Quantum Max Cut on a graph with 11 vertices and 18 edges

On 11 qubits, hᵢⱼ = (1 − SWAPᵢⱼ)/2 projects on a singlet. Bound the top eigenvalue λ of Σ hᵢⱼ over the 18 edges 1–2, 1–5, 2–3, 2–8, 3–4, 3–8, 4–5, 4–7, 5–6, 6–7, 6–8, 6–9, 7–8, 8–9, 8–10, 9–10, 9–11, 10–11.

Bounds are rounded outwards (lower ones down, upper ones up). Percentages come from the printed bounds, and the share of λ that the matching achieves is rounded down.

Any state's score bounds λ from below. A maximum cut, {1,4,6,8,11} | {2,3,5,7,9,10}, misses 2–3, 6–8, 9–10, and scores 15/2 as a product state. Singlets on the matching 2–3, 4–7, 5–6, 8–10, 9–11 leave 1/4 on the other edges, and score 5 + 13/4 = 8.25.

From above, a star of d edges has Σh ≤ (d+1)/2, so the positive parts of 2⟨h⟩ − 1 form a fractional matching. Its dual, yᵢ + yⱼ ≥ 1 with y = 1/2 on every vertex, gives λ ≤ (18 + 5.5)/2 = 11.75.

Squares of Hermitian operators are nonnegative, and expand by h² = h and {hᵢⱼ, hᵢₖ} = (hᵢⱼ + hᵢₖ − hⱼₖ)/2.
  (3 − 2(h₁,₂ + h₁,₅))² = 9 − 6(h₁,₂ + h₁,₅) − 2h₂,₅, weight 13
  (2 − (h₃,₄ + h₄,₅ + h₄,₇))² = 4 − 2(h₃,₄ + h₄,₅ + h₄,₇) − 0.5(h₃,₅ + h₃,₇ + h₅,₇), weight 39
  (4 − 2(h₅,₆ + h₆,₇ + h₆,₉) − h₆,₈)² = 16 − 7(h₅,₆ + h₆,₇ + h₆,₉) − 4h₆,₈ − 2(h₅,₇ + h₅,₉ + h₇,₉) − (h₅,₈ + h₇,₈ + h₈,₉), weight 10
  (9 − 2h₆,₈ − 4(h₇,₈ + h₈,₉) − 5h₈,₁₀)² = 81 − 19h₆,₈ − 34(h₇,₈ + h₈,₉) − 40h₈,₁₀ − 4(h₆,₇ + h₆,₉) − 5h₆,₁₀ − 8h₇,₉ − 10(h₇,₁₀ + h₉,₁₀), weight 2
  (3 − 2(h₂,₃ + h₂,₈ + h₃,₈))² = 9 − 6(h₂,₃ + h₂,₈ + h₃,₈), weight 13
  (3 − 2(h₉,₁₀ + h₉,₁₁ + h₁₀,₁₁))² = 9 − 6(h₉,₁₀ + h₉,₁₁ + h₁₀,₁₁), weight 13
The weighted sum is ≥ 0, with constant 13×9 + 39×4 + 10×16 + 2×81 + 13×9 + 13×9 = 829. Dropping non-edges, each coefficient of −h should reach 78:
  1–2: 13×6 = 78
  1–5: 13×6 = 78
  2–3: 13×6 = 78
  2–8: 13×6 = 78
  3–4: 39×2 = 78
  3–8: 13×6 = 78
  4–5: 39×2 = 78
  4–7: 39×2 = 78
  5–6: 10×7 = 70, short by 8
  6–7: 10×7 + 2×4 = 78
  6–8: 10×4 + 2×19 = 78
  6–9: 10×7 + 2×4 = 78
  7–8: 10×1 + 2×34 = 78
  8–9: 10×1 + 2×34 = 78
  8–10: 2×40 = 80
  9–10: 2×10 + 13×6 = 98
  9–11: 13×6 = 78
  10–11: 13×6 = 78
Since h ≤ 1, λ ≤ (829 + 8)/78 < 10.7308.

Diagonalization certifies 9.7921 ≤ λ ≤ 9.7922. Measured from the lower end, the stars are 20% off and these squares 9.6%. At level k of a hierarchy, a semidefinite program finds the best sum of squares of degree-k polynomials in Paulis or swaps:
  Pauli level 1 (55 moments): λ ≤ 13.5746, 39% off
  swap level 1 (1045 moments, 0.3 s): λ ≤ 10.0405, 2.5% off
  Pauli level 2 (1045 moments, 0.6 s): λ ≤ 9.8847, 0.95% off

Uncertified ⟨h⟩ at swap level 1 (in brackets, the top eigenstate): 0.77 (0.90) on 1–2, 0.61 (0.49) on 1–5, 0.52 (0.22) on 2–3, 0.40 (0.44) on 2–8, 0.61 (0.67) on 3–4, 0.51 (0.58) on 3–8, 0.58 (0.60) on 4–5, 0.71 (0.65) on 4–7, 0.67 (0.68) on 5–6, 0.63 (0.63) on 6–7, 0.16 (0.10) on 6–8, 0.65 (0.63) on 6–9, 0.54 (0.55) on 7–8, 0.54 (0.58) on 8–9, 0.66 (0.60) on 8–10, 0.09 (0.06) on 9–10, 0.65 (0.60) on 9–11, 0.76 (0.82) on 10–11. The relaxation puts 17.630 on the 55 pairs within {1…11}, where a total spin ≥ 1/2 allows (11 − 1)(11 + 3)/8 = 17.5. That constraint alone gives 10.0289, closing 5% of the gap.

By the printed squares alone, the matching achieves 8.25/10.7308 ≥ 76.8% of λ.